A two-dimensional donor in a lens-shaped cavity

Hard parabolas keep an electron to r + z < 2 and r − z < 2, with H = −½∇² − 1/r, in effective atomic units. Enclose E, the lowest level that is odd in y, in the continuum (y, z) plane.

Bounds are rounded outwards (lower ones down, upper ones up), as are the least and greatest ratios before they are added. Gaps come from the printed numbers.

The cavity runs from z = −1 to 1, so the free atom gives E ≥ −2/9. The disc of radius 1 about the nucleus fits inside, so a local-energy bound in it gives E ≤ 5.243. The disc of radius 2 contains the cavity, so a local-energy bound in it gives E ≥ 0.7607.

With ξ = r + z, η = r − z and ψ = y f(ξ)g(η), r(H − ε)ψ/ψ = α(ξ) + β(η) − 1, where
  αf = −ξf″ − 1.5f′ − ½εξf,
  βg = −ηg″ − 1.5g′ − ½εηg.
For positive f and g that vanish at the wall, min α + min β ≥ 1 proves E ≥ ε, and max α + max β ≤ 1 proves E ≤ ε, since (H − ε)ψ/ψ then has one sign (Barta). Put ξ = 2t in f and η = 2t in g, with derivatives in t from now on. When a quotient's numerator and denominator are expanded in t^j(1 − t)^(n − j), it is a weighted mean of the ratios of their coefficients.

At ε = 2.3:
  αf = −½t f″ − 0.75f′ − 2.3t f, and a finite α needs f″(1) = −(3/2)f′(1),
  f = (1 − t)(15 + 4t − 7t² − t³ + t⁴) = 15 − 11t − 11t² + 6t³ + 2t⁴ − t⁵,
  α = (8.25 + 1.25t − 4.95t² + 2.35t³ + 2.3t⁴ − 2.3t⁵)/(15 + 4t − 7t² − t³ + t⁴),
  with ratios 8.25/15 ≈ 0.5500, 42.5/79 ≈ 0.5380, 82.55/159 ≈ 0.5192, 77.5/152 ≈ 0.5099, 38.4/69 ≈ 0.5565, 6.9/12 ≈ 0.5750.
  βg = −½t g″ − 0.75g′ − 2.3t g, and a finite β needs g″(1) = −(3/2)g′(1),
  g = (1 − t)(15 + 4t − 7t² − t³ + t⁴) = 15 − 11t − 11t² + 6t³ + 2t⁴ − t⁵,
  β = (8.25 + 1.25t − 4.95t² + 2.35t³ + 2.3t⁴ − 2.3t⁵)/(15 + 4t − 7t² − t³ + t⁴),
  with ratios 8.25/15 ≈ 0.5500, 42.5/79 ≈ 0.5380, 82.55/159 ≈ 0.5192, 77.5/152 ≈ 0.5099, 38.4/69 ≈ 0.5565, 6.9/12 ≈ 0.5750.
Since 0.509 + 0.509 > 1, E ≥ 2.3.

At ε = 2.5:
  αf = −½t f″ − 0.75f′ − 2.5t f,
  f = (1 − t)(19 + 8t − 12t² + t⁴) = 19 − 11t − 20t² + 12t³ + t⁴ − t⁵,
  α = (8.25 + 10.75t − 24.75t² + 16.25t³ − 2.5t⁵)/(19 + 8t − 12t² + t⁴),
  with ratios 8.25/19 ≈ 0.4342, 52/103 ≈ 0.5049, 100.75/210 ≈ 0.4798, 89/202 ≈ 0.4406, 42.5/92 ≈ 0.4620, 8/16 ≈ 0.5000.
  βg = −½t g″ − 0.75g′ − 2.5t g,
  g = (1 − t)(24 + 9t − 13t² − 2t³ + 2t⁴) = 24 − 15t − 22t² + 11t³ + 4t⁴ − 2t⁵,
  β = (11.25 + 6.25t − 14t² + 5t³ + 5t⁴ − 5t⁵)/(24 + 9t − 13t² − 2t³ + 2t⁴),
  with ratios 11.25/24 ≈ 0.4688, 62.5/129 ≈ 0.4845, 123.5/263 ≈ 0.4696, 113/253 ≈ 0.4466, 54.25/115 ≈ 0.4717, 8.5/20 ≈ 0.4250.
Since 0.505 + 0.485 < 1, E ≤ 2.5.

Polynomials fitted to flatten α and β do better, and are checked exactly. Numerical solutions guide the fits and each ε. The ranges are taken at ε ≈ E, and gaps are relative to the rise 2.63 above the free level. Degree 2 gave no enclosure.
degree | range of α | range of β | lower | upper | relative gap | seconds
3 | 0.33 | 0.33 | 2.0 | 3.5 | 0.57 | 0.1
4 | 0.073 | 0.073 | 2.28 | 2.53 | 0.095 | 0.1
6 | 7.9e-4 | 7.9e-4 | 2.4045 | 2.4070 | 9.5e-4 | 0.1
8 | 4.6e-6 | 4.6e-6 | 2.405745 | 2.405760 | 5.7e-6 | 0.2
11 | 6.1e-10 | 6.1e-10 | 2.4057528657 | 2.4057528677 | 7.6e-10 | 0.2
α and β approach the separation constants 0.5000 and 0.5000 (uncertified).

Varying the limit on r + z:
limit on r + z | lower | upper
1.4 | 3.78034 | 3.78035
1.8 | 2.75975 | 2.75976
2 | 2.40575 | 2.40576
2.8 | 1.52431 | 1.52432